Free energy of the spin-½ Heisenberg antiferromagnet on the square-kagome lattice with two types of bond at T = 4

The infinite square-kagome lattice has sites A to F in each cell (x,y). With a bare letter meaning cell 0, the bonds of type 1 are the translates of A–C, A–D, A–F(0,−1), B–C(1,0), B–E, B–F(0,−1), C–D, C–E(−1,0), D–F and E–F; those of type 2 are the translates of A–B and D–E. Each site has Pauli matrices σ = (X, Y, Z), and H is the sum of σᵢ·σⱼ over bonds of type 1 and (1/4) σᵢ·σⱼ over bonds of type 2. Bound f = −T ln tr e^(−H/T) per site.

Bounds are rounded outwards (lower ones down, upper ones up). Gaps and their scale Δ come from the printed numbers, and Δ is rounded up.

Cover the lattice with copies of a tile of N sites. The product of their Gibbs states gives Nf ≤ −T ln tr e^(−H_tile/T) + ⟨cut bonds⟩ (Gibbs–Bogoliubov). For a lower bound, put bonds related by H's symmetries in one class, and divide each coupling in the tile by the share of its class that the tiles keep. H is then the mean of that tiling's symmetric images, and as f is concave in H, Nf is at least the scaled tile's free energy.

The tile 1 = B(−1,0), 2 = E(−1,0), 3 = A, 4 = C, 5 = D, 6 = F has these levels.
total spin 0: the characteristic polynomial has the factor E³ + 7E² − 5E − 43, and the levels are −9, −6.806, −5, −2.612, 2.419
total spin 1: −7.515, −7, −5, −4.445, −2.009, −1, −0.296, 2.129, 4.136
total spin 2: the characteristic polynomial has the factor E⁴ − 6E³ − 12E² + 70E + 43, and the levels are −3.214, −0.575, 1, 4.052, 5.737
total spin 3: 7
With them unrounded, the trace is e^(9/4) + 3e^(1.88) + 3e^(7/4) + e^(1.70) + 4e^(5/4) + … ≈ 117.34, and the cut bonds average zero, so f ≤ −3.1767. It lacks a class of bond, and so gives no lower bound.

These are the bounds from the tiles found to keep the most squared coupling, with times that leave out that search.
N | bonds kept | f ≥ | f ≤ | time
6 | 7 of 12 | – | −3.1767 | 0.02 s
12 | 18 of 24 | −3.5959 | −3.2366 | 3 s

Now order the sites by y, then x, then letter. Give each a shield, a few earlier sites, and let h be its bonds to earlier sites. By strong subadditivity, f is at least the mean over sites of ⟨h⟩ − T[S(site and shield) − S(shield)]. Each term alone is at least −T ln λmax(R), where R is e^(−h/T) traced over the site.
A has the earlier neighbour F(0,−1), and R = 2.227. Its shield then grows by B(−1,0), E(−1,0), F(1,−1), F(−1,0).
B has the earlier neighbours A, F(0,−1), and R has eigenvalues 2.133, 2.275 (×3). Its shield then grows by F(1,−1), B(−1,0), E(−1,0).
C has the earlier neighbours A, E(−1,0), B(−1,0), and R has eigenvalues 2.227 (×4), 3.208 (×4). Its shield then grows by B, F(1,−1).
D has the earlier neighbours C, A, and R has eigenvalues 2.000, 2.621 (×3). Its shield then grows by B, F(1,−1), F(−1,0).
E has the earlier neighbours D, B, and R has eigenvalues 2.133, 2.275 (×3). Its shield then grows by F(1,−1), F(−1,0), F(2,−1).
F has the earlier neighbours E, D, and R has eigenvalues 2.000, 2.621 (×3). Its shield then grows by F(−1,0), F(1,−1), B.
So −(2/3) ln(2.227 × 2.275 × 3.208 × 2.621 × 2.275 × 2.621) gives f ≥ −3.70. The Markov entropy decomposition instead minimizes that mean over density matrices that agree wherever their images under H's symmetries overlap, with shields grown to k sites. Its gap to the best tiling's f ≤ −3.2366 is given relative to Δ = 0.611, the most that the best lower bound lets f lie below −T ln 2.
k | unknown averages | f ≥ | gap/Δ | time
1 | 11 | −3.4108 | 29% | 0.3 s
2 | 12 | −3.4061 | 28% | 0.3 s
3 | 33 | −3.3846 | 24% | 0.4 s
4 | 124 | −3.3846 | 24% | 0.7 s
5 | 470 | −3.3827 | 24% | 3 s

These are some uncertified averages in the density matrices that attain those bounds, with a dash where none of them holds the sites.
average | k = 1 | k = 2 | k = 5
⟨XX⟩ on A, C | −0.233 | −0.227 | −0.207
⟨XX⟩ on A, D | −0.191 | −0.197 | −0.210
⟨XX⟩ on A, F(0,−1) | −0.270 | −0.270 | −0.268
⟨XX⟩ on A, B | 0.007 | 0.007 | 0.005
⟨ZZ⟩ on A, B(−1,0) | 0.194 | 0.047 | 0.033
⟨ZZ⟩ on F(0,−1), B(−1,0) | – | −0.125 | −0.005
⟨ZZ⟩ on A, E(−1,0) | 0.194 | 0.285 | 0.032
⟨ZZ⟩ on D, B | −0.025 | −0.024 | −0.002

For comparison, the high-temperature series −T ln 2 − (81/32)T⁻¹ − (27/64)T⁻² + (5835/1024)T⁻³ is no bound. It is set beside the bounds on f here.
T | k = 4 ≥ | tiles ≤ | series
16 | −11.250 | −11.216 | −11.249
8 | −5.862 | −5.792 | −5.857
4 | −3.385 | −3.236 | −3.343
2 | −2.460 | −2.153 | −2.045
1 | −2.249 | −1.754 | 2.052